Weighted clusters for the mixed-field Ising antiferromagnet on the maple-leaf lattice, J = (1, 0.5, 0.8), g = 4, h = 2

Spins 1/2 with Pauli matrices X, Y, Z sit on the infinite maple-leaf lattice (3⁴.6). Its 2D cell has six sites (A1 to A6), and A4(0,−1) is A4 shifted by (0,−1) cells. Each cell's 15 bonds form three symmetry classes:
class 1, J₁ = 1: A1–A2, A1–A5, A2–A5, A3–A4, A3–A6, A4–A6 (making triangles)
class 2, J₂ = 0.5: A1–A4(0,−1), A2–A6, A3–A5(−1,0) (making dimers)
class 3, J₃ = 0.8: A1–A3(1,0), A1–A6(0,−1), A2–A3, A2–A4(0,−1), A4–A5(−1,0), A5–A6 (making hexagons)
H = Σ J ZᵢZⱼ − h Σ Xᵢ − g Σ Zᵢ counts each bond once, with g = 4 and h = 2. Bound the ground-state energy per site, e.

Bounds are rounded outwards (lower ones down, upper ones up). Gaps and percentages come from the printed numbers.

Let z₁, z₂, z₃ be the means of ⟨ZZ⟩ over each class, x that of ⟨X⟩ over the sites and m that of ⟨Z⟩ over the sites. Then e = z₁ + 0.25 z₂ + 0.8 z₃ − 2x − 4m. A site's X term anticommutes with its half of its bonds plus its Z term, of norm 6.05. Their squares add, so e ≥ −√(2² + 6.05²) ≥ −6.3721.

Any state bounds e from above. These repeat a unit along the given cell vectors, perhaps with commuting or disjoint gates on top, so that interval arithmetic can evaluate them on the infinite lattice.
optimized unit | repeated by | e ≤
six unentangled spins | (1,0) (0,1) | −3.2620
six spins with 15 commuting gates exp(−iθSᶻSᶻ), one a bond, in local axes | (1,0) (0,1) | −3.3179
one 12-site cluster | (1,2) (1,0) | −3.3096
one 15-site and one 9-site cluster joined by six 4-site gates | (2,0) (0,2) | −3.3217

For Anderson's cluster bound, spread one cell's total couplings, 6 for z₁, 1.5 for z₂, 4.8 for z₃, −12 for x and −24 for m, over the matching terms in a cluster, to make an operator W. Averaged over its symmetry copies, ⟨W⟩ = 6e in the ground state, so e ≥ λ/6 for its lowest eigenvalue λ. The weights can be tuned, and other terms added with weights that cancel over equivalent places, since neither changes that average. These are five of 46 clusters tried with tuned weights, each the best trade-off of bound and simplicity in its size range, except III, picked as a weaker contrast:
I, A1 with four of its five neighbours: A1, A3(1,0), A5, A2, A6(0,−1)
II, a class-1 triangle with three of its six neighbours: A1, A2, A5, A6, A3(1,0), A4(0,−1)
III, a class-3 hexagon with one of its twelve neighbours: A1, A3(1,0), A2(1,0), A4(1,−1), A5(0,−1), A6(0,−1), A5
IV, a class-1 triangle with its six neighbours: A1, A2, A5, A6, A3(1,0), A4(0,−1), A3, A4(1,0), A6(0,−1)
V, a class-1 bond with its six neighbours and two further sites: A1, A2, A4(0,−1), A5, A6(0,−1), A3(1,0), A6, A3, A4(1,0), A5(−1,−1)

The table has certified lower bounds on e, with the number of free weights in brackets. The gap is from a row's best bound to the best trial state's energy, relative to that energy's magnitude, 3.3217.
cluster | sites | bonds by class | equal weights | tuned weights | added pair terms | added three-site terms | gap | seconds
I | 5 | 3+1+2 | −3.8066 | −3.3514 (11) | −3.3394 (25) | −3.3393 (33) | 0.53% | 0.2
II | 6 | 3+3+3 | −3.5776 | −3.3463 (2) | −3.3460 (3) | none free | 0.73% | 0.1
III | 7 | 1+1+6 | −3.9893 | −3.3789 (17) | −3.3658 (74) | not run | 1.3% | 2
IV | 9 | 6+3+6 | −3.4564 | −3.3280 (6) | −3.3275 (16) | −3.3275 (44) | 0.17% | 4
V | 10 | 6+3+7 | −3.4886 | −3.3278 (31) | −3.3253 (172) | not run | 0.11% | 41
On V, tuned weights close 96% of the gap from −3.4886 and added pair terms 1.5%. The 5 sites of I beat the 7 of III by 0.0265.

Number the sites of IV from 1 to 9. Each row's terms share its weight evenly.
for | terms | equal weight | mean in a ground state of that W | tuned weight
z₁ | 1–2, 1–3, 2–3 | 3 | −0.112 | 5.7
z₁ | 4–7, 5–8, 6–9 | 3 | 0.489 | 0.3
z₂ | 1–6, 2–4, 3–5 | 1.5 | 0.159 | 1.5
z₃ | 1–5, 2–6, 3–4 | 2.4 | 0.107 | 2.5
z₃ | 1–9, 2–7, 3–8 | 2.4 | 0.128 | 2.3
x | 1, 2, 3 | −4 | 0.881 | −11.3
x | 4, 5, 6 | −4 | 0.687 | −0.4
x | 7, 8, 9 | −4 | 0.644 | −0.3
m | 1, 2, 3 | −8 | 0.277 | −19.2
m | 4, 5, 6 | −8 | 0.704 | −2.9
m | 7, 8, 9 | −8 | 0.748 | −1.9
Equal weights let m be 0.277 on site 1 but 0.748 on the equivalent site 7. Tuning gives these two terms the weights −6.4 and −0.63, and both means become 0.565 in a mixture of the tuned W's lowest states. With these rounded weights, interval Cholesky factorization proves W ≥ −19.9719, so e ≥ −3.3287. The table's −3.3280 comes from a separate certificate, with the weights tuned to seven decimals.

The best lower bound is the table's entry for V with added pair terms, whose certificate isn't printed. So −3.3253 ≤ e ≤ −3.3217, which is 0.0597 to 0.0633 below the unentangled state's −3.2620. Diagonalizing 12 sites with periods (1,2) (1,0) gives an uncertified −3.3209, which the upper bound rules out for the infinite lattice.
uncertified mean | optimum of cluster V | best trial state | difference × coefficient in e
z₁ | 0.2533 | 0.2595 | 0.0062
z₂ | 0.2917 | 0.3056 | 0.0035
z₃ | 0.2567 | 0.2674 | 0.0086
x | 0.7935 | 0.7946 | −0.0022
m | 0.5674 | 0.5706 | −0.0128
The last column adds up to 0.0033, which differs from cluster V's gap of 0.0036 owing to rounding.

Retuning cluster V, without added terms, at other values of h gives these bounds, beside some of its uncertified means:
h | e ≥ | x
0.5 | −2.2480 | 0.61
1 | −2.5770 | 0.70
1.5 | −2.9406 | 0.75
2.5 | −3.7321 | 0.82
3 | −4.1498 | 0.85
4 | −5.0146 | 0.88
Used as a trial state at another h, the original ground state has energy e + (−x)(h − 2), which can't be below that row's bound. Since e ≤ −3.3217, h = 2.5 gives x ≤ (−3.7321 + 3.3217)/(−0.5) ≤ 0.821 and h = 1.5 gives x ≥ (−2.9406 + 3.3217)/0.5 ≥ 0.762.